A lower bound worked in full for ClCO with O–C–Cl at 90°, (3e, 3o)

The model geometry is Cs, with these bond lengths in Å: C–O 1.16; C–Cl 1.77. Angle: Cl–C–O 129°. From there the angle O–C–Cl is set to 90°. H is the Coulomb Hamiltonian of 3 electrons in the 3 natural orbitals of a ²A′ CASSCF/cc-pVDZ solution, with 14 inner orbitals (12 a′, 2 a″) kept full.

Orbitals (Cs labels; main atomic weights):
1 (a″): π(C–O); O 2p 75%, C 2p 23%
2 (a′): mixed; O 2p 54%, Cl 3p 23%
3 (a″): π*(C–O); C 2p 64%, O 2p 22%, non-valence 12%

With E_pq = Σ_σ a†_pσ a_qσ, and leaving out the constant energy of the nuclei and inner orbitals, H = Σ h_pq E_pq + ½ Σ (pq|rs)(E_pq E_rs − δ_qr E_ps). The integrals below, rounded to whole millihartrees (mEh), define this finite model, whose lower bounds say nothing about the continuum. Those not related to them by permutation symmetry are zero.
h₁₁ = −1790, h₂₂ = −1446, h₃₃ = −1121, h₁₃ = −256
(11|11) = 651, (22|22) = 490, (33|33) = 601, (11|22) = 498, (11|33) = 591, (22|33) = 477
(12|12) = 19, (13|13) = 173, (23|23) = 17
(11|13) = 151, (12|23) = 9, (13|22) = 98, (13|33) = 83

Enclose its lowest doublet energy E by a trial state and a certificate short enough to check.

Energy bounds are rounded outwards (lower ones down, upper ones up), and floors on eigenvalues and the certificate's constant are rounded down. Gaps come from the printed energies.

The determinant Φ with occupations |210⟩ has E₀ = 2h₁₁ + h₂₂ + (11|11) + 2(11|22) − (12|12) = −3398. These orthogonal functions have its spin:
E₃₁²Φ/2, with coupling to Φ (13|13) = 173, lies −2h₁₁ + 2h₃₃ − (11|11) + (33|33) − 2(11|22) + 2(22|33) + (12|12) − (23|23) = 1248 above it
On Φ and these, H − E₀ has the lower triangle [0; 173, 1248]. The coefficients 1, −0.14 give E ≤ −3398 − 23.9792/1.0196 ≤ −3421.51. Full CI, which is numerically exact, gives E ≤ −3421.862, so the correlation energy E₀ − E is 23.862 mEh.

On 3 electrons, H is a sum over pairs of K = (h + h′)/2 + v, where h and h′ act on the pair's two electrons and v is their repulsion. A doublet has on average 1.5 singlet and 1.5 triplet pairs. Each costs at least K's lowest eigenvalue for its spin (the D condition). The normalized pair 11 has 2×(−1790)/2 + 651 = −1139.0, and 12 has (−1790 − 1446)/2 + 498 ± 19. Here are K's blocks, as rounded lower triangles, each with a floor on its eigenvalues that was proved by exact elimination.
Singlet 11, 13, 22, 33: [−1139.0; 32.5, −691.5; 19.0, 12.7, −956.0; 173.0, −63.6, 17.0, −520.0] ≥ −1189.4
Singlet 12, 23: [−1101.0; −21.0, −789.5] ≥ −1102.5
Triplet 12, 23: [−1139.0; 39.0, −823.5] ≥ −1143.8
Triplet 13: −1037.5
So E ≥ −1.5×1189.4 − 1.5×1143.8 = −3499.8, a gap of 327% of the correlation energy.

Holes give the Q condition. The full shell has the Fock elements F₁₁ = −1790 + 651 + 2×498 − 19 + 2×591 − 173 = 847, F₂₂ = −1446 + 490 + 2×498 − 19 + 2×477 − 17 = 958, F₃₃ = −1121 + 601 + 2×591 − 173 + 2×477 − 17 = 1426 and F₁₃ = 165, and the energy tr(h + F) = −1126. Its 3 holes have −F for h and the same repulsion, and form 1.5 singlet and 1.5 triplet pairs.
Singlet 11, 13, 22, 33: [−196.0; 96.9, −372.5; 19.0, 12.7, −468.0; 173.0, 0.7, 17.0, −825.0] ≥ −871.0
Singlet 12, 23: [−385.5; 24.5, −698.0] ≥ −700.0
Triplet 12, 23: [−423.5; −6.5, −732.0] ≥ −732.2
Triplet 13: −718.5
So E ≥ −1126 − 1.5×871.0 − 1.5×732.2 = −3530.8, a gap of 457%.

Subtracting squares first does better. Let γ_pq = ⟨E_pq⟩ and Γ_pq,rs = Σ_στ ⟨a†_pσ a†_qτ a_sτ a_rσ⟩ = Γ_qp,sr = Γ_rs,pq in a real state, so that ⟨H⟩ = Σ h_pq γ_pq + ½ Σ (pr|qs) Γ_pq,rs. ‖B‖² is ⟨B†B⟩ summed over any spin components, P†_pq = a†_p↑a†_q↓ + a†_q↑a†_p↓ (one term if p = q), and σ_pq = a†_p σ a_q with Pauli's matrices.
s₁ = ‖P†₁₃ + 0.34P†₁₁ + 0.05P†₃₃‖² = 2.1181 − 1.1156γ₁₁ − 1.0025γ₃₃ − 0.78γ₁₃ + 0.0578Γ₁₁,₁₁ + Γ₁₃,₁₃ + Γ₁₃,₃₁ + 0.00125Γ₃₃,₃₃ + 0.68Γ₁₁,₁₃ + 0.017Γ₁₁,₃₃ + 0.1Γ₁₃,₃₃
s₂ = ‖σ₁₃ − 0.14σ₃₁ − 0.03σ₂₂‖² = 0.0588γ₁₁ + 0.0027γ₂₂ + 3γ₃₃ − 2.0392Γ₁₃,₁₃ − 1.0196Γ₁₃,₃₁ − 0.0027Γ₂₂,₂₂ + 0.84Γ₁₁,₃₃ + 0.1032Γ₁₂,₂₃ + 0.0516Γ₁₂,₃₂
s₃ = ‖P†₂₂ + 0.25P†₁₁‖² = 1.0625 − 0.0625γ₁₁ − γ₂₂ + 0.03125Γ₁₁,₁₁ + 0.5Γ₂₂,₂₂ + 0.25Γ₁₁,₂₂

In ⟨H⟩ − 178.9s₁ − 195.6s₂ − 65.9s₃, these coefficients change:
constant: −2.1181×178.9 − 1.0625×65.9 ≥ −448.95
γ₁₁: −1790 + 1.1156×178.9 − 0.0588×195.6 + 0.0625×65.9 ≈ −1597.8
γ₂₂: −1446 − 0.0027×195.6 + 65.9 ≈ −1380.63
γ₃₃: −1121 + 1.0025×178.9 − 3×195.6 ≈ −1528.45
γ₁₃: −512 + 0.78×178.9 ≈ −372.46
Γ₁₁,₁₁: 325.5 − 0.0578×178.9 − 0.03125×65.9 ≈ 313.1
Γ₁₃,₁₃: 591 − 178.9 + 2.0392×195.6 ≈ 810.97
Γ₁₃,₃₁: 173 − 178.9 + 1.0196×195.6 ≈ 193.53
Γ₂₂,₂₂: 245 + 0.0027×195.6 − 0.5×65.9 ≈ 212.58
Γ₃₃,₃₃: 300.5 − 0.00125×178.9 ≈ 300.28
Γ₁₁,₁₃: 302 − 0.68×178.9 ≈ 180.35
Γ₁₁,₂₂: 19 − 0.25×65.9 ≈ 2.53
Γ₁₁,₃₃: 173 − 0.017×178.9 − 0.84×195.6 ≈ 5.65
Γ₁₂,₂₃: 18 − 0.1032×195.6 ≈ −2.19
Γ₁₂,₃₂: 196 − 0.0516×195.6 ≈ 185.91
Γ₁₃,₃₃: 166 − 0.1×178.9 = 148.11
Sharing each, unrounded, among its equal moments gives new integrals, and a new K.
Singlet 11, 13, 22, 33: [−971.60; −4.16, −558.63; 2.53, 12.73, −955.47; 5.65, −26.95, 17.00, −927.90] ≥ −972.35
Singlet 12, 23: [−972.21; −1.25, −960.54] ≥ −972.35
Triplet 12, 23: [−1010.21; −0.93, −994.54] ≥ −1010.28
Triplet 13: at least −945.70
So E ≥ −448.95 − 1.5×972.35 − 1.5×1010.28 ≥ −3422.90, a gap of 4.4%, and with the short trial state −3422.90 ≤ E ≤ −3421.51.

What each square buys, with the weights optimized afresh each time:
square | E ≥ with those up to it | E ≥ with all but it
s₁ | −3448.4 | −3478.1
s₂ | −3432.5 | −3448.4
s₃ | −3422.9 | −3432.5

A semidefinite program over all squares of aa, a†a† and a†a (DQG) certifies −3421.939 (a gap of 0.32%, in 0.02 s). Adding T1 and T2′, the sums of two squares of cubic operators whose three-electron terms cancel, gives −3421.863 (exact but for rounding).